Diffusion coefficient of a generalized exclusion process with up to 3 particles a site

Each site of an infinite chain holds 0 to 3 particles. Strings of adjacent sites change at these rates:
10 ⇌ 01: 2 both ways
11 ⇌ 02: 1 both ways
12 ⇌ 03: 2 forward, 1 back
20 ⇌ 11: 1 both ways
21 ⇌ 12: 4 both ways
22 ⇌ 13: 8 forward, 4 back
30 ⇌ 21: 1 forward, 2 back
31 ⇌ 22: 4 forward, 8 back
32 ⇌ 23: 3 both ways
In equilibrium the sites are independent, and 0, 1, 2, 3 have probabilities 1/5, 1/5, 1/5, 2/5. Particles are conserved, so there is no gap: if nothing else is conserved, hydrodynamics predicts that a wave of small wave number k relaxes at the rate Dk². Bound the Green–Kubo coefficient D.

Bounds are rounded outwards (lower ones down, upper ones up). Percentages come from the printed bounds, and the one after “at least” is rounded down.

The density is 9/5, and the particle number's variance per site is χ = 34/25. By the Varadhan–Spohn formula, Dχ is the infimum of ΣPc(d + δG)². The sum is over the forward moves, of probability P, rate c and particle displacement d, and δG is the change in any weighted count G of local patterns. G = 0 gives Dχ ≤ (1/25)(2) + (1/25) + (1/25)(2) + (1/25) + (1/25)(4) + (1/25)(8) + (2/25) + (2/25)(4) + (2/25)(3) = 34/25, so D ≤ 1.

Upper bounds. Let N count a pattern, with * for any site. Scaling one count optimally removes b²/A, where b = ΣPc·d·δG and A = ΣPc·δG². For G = N(13) − N(31), the flux Pc splits by (d, δG) as (1, −2): 22/625, (1, −1): 152/625, (1, 0): 408/625, (1, 1): 52/125, (1, 2): 8/625. The distinct gains from a pattern of up to 2 sites that contains no 0, alone or less its mirror image:
G | b | A | D ≤
N(12) | 1/25 | 299/625 | 0.9976
N(13) | 8/125 | 484/625 | 0.9962
N(23) | 8/125 | 332/625 | 0.9944
N(12) − N(21) | 2/25 | 554/625 | 0.9947
N(13) − N(31) | 16/125 | 532/625 | 0.9859
N(23) − N(32) | 16/125 | 568/625 | 0.9868
Together, N(13) − N(31), N(23) − N(32) and N(12) − N(21) have A = [[532,−408,−400], [−408,568,392], [−400,392,554]]/625 and b = (16/125, 16/125, 2/25). The weights −A⁻¹b = (−0.714, −0.461, −0.280) remove b·A⁻¹b, and give D ≤ 0.8730.

Lower bounds. Take other reversible rates a, of either sign, on the same moves, such that forward minus backward rates in a window equal h(window less its last site) − h(window less its first). Then ΣPa·δG = 0 for every G, and Cauchy–Schwarz gives Dχ ≥ (ΣPad)²/Σ(Pa²/c).
With each rule padded to 2 sites, take a = −2 for 10→01, 1 for 11→02, 8 for 12→03, 1 for 20→11, 11 for 21→12, 12 for 22→13, 4 for 30→21, 6 for 31→22, 3 for 32→23. Then h = −2[1] + [2] + 4[3], where brackets test a pattern. So Dχ ≥ (57/25)²/(561/100), and D ≥ 0.6813.

Optimizing over all patterns, or all such rates, within a window:
sites | independent choices of a | D ≥ | D ≤ | seconds
2 | 3 | 0.6815 | 0.8730 | <0.01
3 | 3 | 0.6815 | 0.8603 | 0.05
4 | 24 | 0.8250 | 0.8581 | 1
5 | 78 | 0.8323 | – | 1

So 0.8323 ≤ D ≤ 0.8581, a width of 3.0% of the upper bound. The uncorrelated estimate G = 0 is too high by at least 16%. With the same rates at other densities (a on 4 sites, G on 3):
density | bound from G = 0 | D ≥ | D ≤
105/821 | 1.387 | 1.362 | 1.365
21/41 | 0.8861 | 0.7554 | 0.7720
183/67 | 1.776 | 1.735 | 1.746
4545/1549 | 2.519 | 2.514 | 2.516